Six quantum particles joined as a network of 10 bonds: bounds from springs

Six distinguishable particles of mass 1 move in the three-dimensional continuum at zero total momentum. They are bonded along 13, 14, 15, 16, 23, 24, 34, 35, 45, 56, and H = Σpᵢ²/2mᵢ + Σ_bonds v(r), with ħ = 1. Bound the ground-state energy E for v = ln r and v = r⁴.

Bounds are rounded outwards (lower ones down, upper ones up), and the constants in their formulas in the safe direction. Percentages come from the printed numbers.

If the kinetic energy is at least Σap², with each p conjugate to its bond, then E is at least the sum of the lowest levels e(a) of ap² + v. The naive split divides each particle's 1/2m equally among its bonds. Any springs kr²/2 on the bonds give a split that wastes nothing: if their ground state has ⟨r²⟩ = (3/2)D on a bond, then a = kD²/2 and p = Σₗ⟨rₗ·r⟩pₗ/⟨r²⟩ (optimized Hall–Post). In the tables D, a and e are rounded down in turn, and sums count each bond of a row. For k = 1 the normal modes' z = ω² solve (z − 3)(z − 5)²(z² − 7z + 8) = 0, and are 1.44, 3, 5, 5, 5.56, so Σω = ΣD ≈ 9.762.
bonds | naive a | D | a
13, 14, 35, 45 | 1/8 + 1/8 = 1/4 | 0.92705 | 0.42971
15, 34 | 1/8 + 1/8 = 1/4 | 0.89442 | 0.39999
16, 23, 24, 56 | 1/8 + 1/4 = 3/8 | 1.06618 | 0.56836

For v = ln r, scaling gives e(a) ≥ 1.04433 + (ln a)/2. The best springs obey k ∝ 1/D, solved by iteration (0.05 s) and rounded.
bond | naive e | e at k = 1 | tuned k | D | a | e
13 (×4) | 0.3511 | 0.6220 | 0.97 | 0.94986 | 0.43758 | 0.6310
15 (×2) | 0.3511 | 0.5861 | 1 | 0.92057 | 0.42372 | 0.6149
16 (×4) | 0.5539 | 0.7618 | 0.78 | 1.18138 | 0.54430 | 0.7402
Summing over bonds gives E ≥ 4.3222 (naive), 6.7074 (k = 1) and 6.7146 (tuned k). Parabolas α + 0.524 kr²/2 that touch v lie above it, so envelope theory gives Σα + (3/2)Σω ≤ −1.2108 + 13.8189 × √0.524, and E ≤ 8.7925. A Gaussian with variances sD has ⟨H⟩ ≤ 3.4548/s + 5 ln s + 3.7960, so E ≤ 6.9477 at s = 0.691. Write it as exp(−ρ²/4s). Any function of this hyperradius ρ sees at most −0.92128∇² + 10 ln ρ − 9.4035 in 15 dimensions, the operator that reproduces those terms, so E ≤ 6.8928. A sum of 50 Gaussians reaches 6.8189 (13 s).
Thus 6.7146 ≤ E ≤ 6.8189. Relative to ⟨T⟩ = 5, the three splits fall short by 50%, 2.2% and 2.1%, and the envelope misses by 39%. Tuning the springs closes 6% of the gap left at k = 1.

For v = r⁴, scaling gives e(a) ≥ 3.79967 a^(2/3). The best springs obey k ∝ D, solved by iteration (0.05 s) and rounded.
bond | naive e | e at k = 1 | tuned k | D | a | e
13 (×4) | 1.507 | 2.16369 | 0.9 | 0.97386 | 0.42678 | 2.15384
15 (×2) | 1.507 | 2.06274 | 0.87 | 0.93864 | 0.38325 | 2.00478
16 (×4) | 1.975 | 2.60712 | 1 | 1.07840 | 0.58147 | 2.64706
Summing over bonds gives E ≥ 16.942 (naive), 23.20872 (k = 1) and 23.21316 (tuned k). Parabolas α + 3.48 kr²/2 that touch v lie below it, so envelope theory gives Σα + (3/2)Σω ≥ −6.626 + 14.179 × √3.48, and E ≥ 19.824. A Gaussian with variances sD has ⟨H⟩ ≤ 3.5448/s + 153.12 s², so E ≤ 23.506 at s = 0.226. Functions of its hyperradius see at most −0.94528∇² + 0.60048 ρ⁴ in 15 dimensions, so E ≤ 23.415. A sum of 50 Gaussians reaches 23.319 (2.7 s).
Thus 23.21316 ≤ E ≤ 23.319. Relative to the best upper bound, the three splits fall short by 27%, 0.47% and 0.45%, and the envelope misses by 15%. Tuning the springs closes 4% of the gap left at k = 1.